Ground-state bootstrap of a loop of three Josephson junctions

Superconducting islands 1 and 2 and the ground, 0, are joined by the junctions 1–0, 1–2 (two pairs at a time, flux phase π/2) and 2–0 (two pairs at a time). A junction of the default area, 1, has capacitance C and Josephson energy 1, in units of e²/2C. H = 4nᵀc⁻¹n + V, where c is the capacitance matrix in units of C, nⱼ = −i ∂/∂φⱼ counts Cooper pairs, with no cut-off, and
  V = −cos φ₁ − cos 2φ₂ + sin(2φ₁ − 2φ₂).
Bound the ground energy E₀ on both sides.

Bounds are rounded outwards (lower ones down, upper ones up). Gaps and growth factors come from the printed numbers.

Here c = [2, −1; −1, 2], so the charging energy is (8n₁² + 8n₁n₂ + 8n₂²)/3. The ground state is invariant under φ₂ → φ₂ + π. For an angle θ, write i[H, θ] = 2κm with [θ, m] = i, and V′ = i[m, V]. The stationarity of m sin tθ is the recursion 2κt⟨m cos tθ m⟩ = ⟨V′ sin tθ⟩ − ½κt³⟨cos tθ⟩. For instance, at t = 1:
  θ = 2φ₁ − 2φ₂: κ = 32/3, m = 0.25n₁ − 0.25n₂, V′ = 0.25 sin φ₁ − 0.5 sin 2φ₂ + cos(2φ₁ − 2φ₂)
    ⟨m cos θ m⟩ = (6⟨cos 2φ₁⟩ + 3⟨cos(φ₁ − 2φ₂)⟩ − 128⟨cos(2φ₁ − 2φ₂)⟩ − 3⟨cos(3φ₁ − 2φ₂)⟩ − 6⟨cos(2φ₁ − 4φ₂)⟩ + 12⟨sin(4φ₁ − 4φ₂)⟩)/512
  θ = φ₁: κ = 8/3, m = n₁ + 0.5n₂, V′ = sin φ₁ + sin 2φ₂ + cos(2φ₁ − 2φ₂)
    ⟨m cos θ m⟩ = (3 − 8⟨cos φ₁⟩ − 3⟨cos 2φ₁⟩ − 3⟨cos(φ₁ + 2φ₂)⟩ + 3⟨cos(φ₁ − 2φ₂)⟩ − 3⟨sin(φ₁ − 2φ₂)⟩ + 3⟨sin(3φ₁ − 2φ₂)⟩)/32
  θ = 2φ₂: κ = 32/3, m = 0.25n₁ + 0.5n₂, V′ = 0.25 sin φ₁ + sin 2φ₂ − 0.5 cos(2φ₁ − 2φ₂)
    ⟨m cos θ m⟩ = (12 − 6⟨sin 2φ₁⟩ − 128⟨cos 2φ₂⟩ − 3⟨cos(φ₁ + 2φ₂)⟩ + 3⟨cos(φ₁ − 2φ₂)⟩ − 12⟨cos 4φ₂⟩ + 6⟨sin(2φ₁ − 4φ₂)⟩)/512

For a real periodic F, H is the local energy ε = (H exp F)/exp F plus a positive form in the operators ∂ⱼ − ∂ⱼF. Take
  F = 0.29 cos φ₁ + 0.09 cos 2φ₂ − 0.09 sin(2φ₁ − 2φ₂)
  ∂₁F = −0.29 sin φ₁ − 0.18 cos(2φ₁ − 2φ₂)
  ∂₂F = −0.18 sin 2φ₂ + 0.18 cos(2φ₁ − 2φ₂)
  ε = (−1489 − 1700 cos φ₁ + 841 cos 2φ₁ + 324 sin 2φ₁ − 300 cos 2φ₂ + 522 cos(φ₁ + 2φ₂) − 522 cos(φ₁ − 2φ₂) + 522 sin(φ₁ − 2φ₂) + 300 sin(2φ₁ − 2φ₂) + 324 cos 4φ₂ − 522 sin(3φ₁ − 2φ₂) − 324 sin(2φ₁ − 4φ₂) − 324 cos(4φ₁ − 4φ₂))/7500
A sum of squares proves ε ≥ −0.58, so E₀ ≥ −0.58.

At level L, an operator O combines products of up to L of V's exponentials, and of up to L − 1 with one nⱼ. Every state has ⟨O†O⟩ ≥ 0, and the ground state is stationary and has ⟨O†[H, O]⟩ ≥ 0 too. The least and greatest ⟨H⟩ that they allow bound E₀, by exactly checked semidefinite duals. The gap is from the lower bound to the best trial energy, relative to the energy gained from V, −E₀ ≈ 0.272.

L | operators | lower, from ⟨O†O⟩ alone | lower | upper | gap | seconds
1 | 9 | −0.465 | −0.323 | none | 0.19 | 0.08
2 | 35 | −0.2746 | −0.27232 | 3.079 | 4.4×10⁻⁴ | 2

Trial states give E₀ ≤ −0.224 (a product state) and E₀ ≤ −0.27220 (all |nⱼ| ≤ 15). With constraints left out at level 2:

restriction | lower | distance from the best trial energy grows by
only multiples of one term's angle | −0.2741 | ×16
no product of two exponentials | −0.2782 | ×50
no new operator uses 2φ₁ − 2φ₂ | −0.2769 | ×39
no new operator uses φ₁ | −0.2763 | ×34
no new operator uses 2φ₂ | −0.2769 | ×39

The constraints bound other means too. The last two columns are uncertified.

mean of | certified at level 2, with ⟨H⟩ ≤ the trial energy | an optimum of ⟨O†O⟩ ≥ 0 at level 1 | product state
cos φ₁ | [0.3376, 0.3435] | 0.43 | 0.34
sin(2φ₁ − 2φ₂) | [−0.0958, −0.0940] | −0.20 | −0.0011
cos 2φ₂ | [0.0940, 0.0958] | 0.20 | 0.094
n₁² | [0.0774, 0.0798] | 0.098 | 0.060
n₁n₂ | [−0.01862, −0.01792] | −0.036 | 0 within 10⁻⁴
cos(2φ₁ − 2φ₂) | [0.00659, 0.00758] | −0.0100 | 0.0042
n₂² | [0.0359, 0.0371] | 0.072 | 0.018

Second-order perturbation theory gives −0.28125, which is provably too low.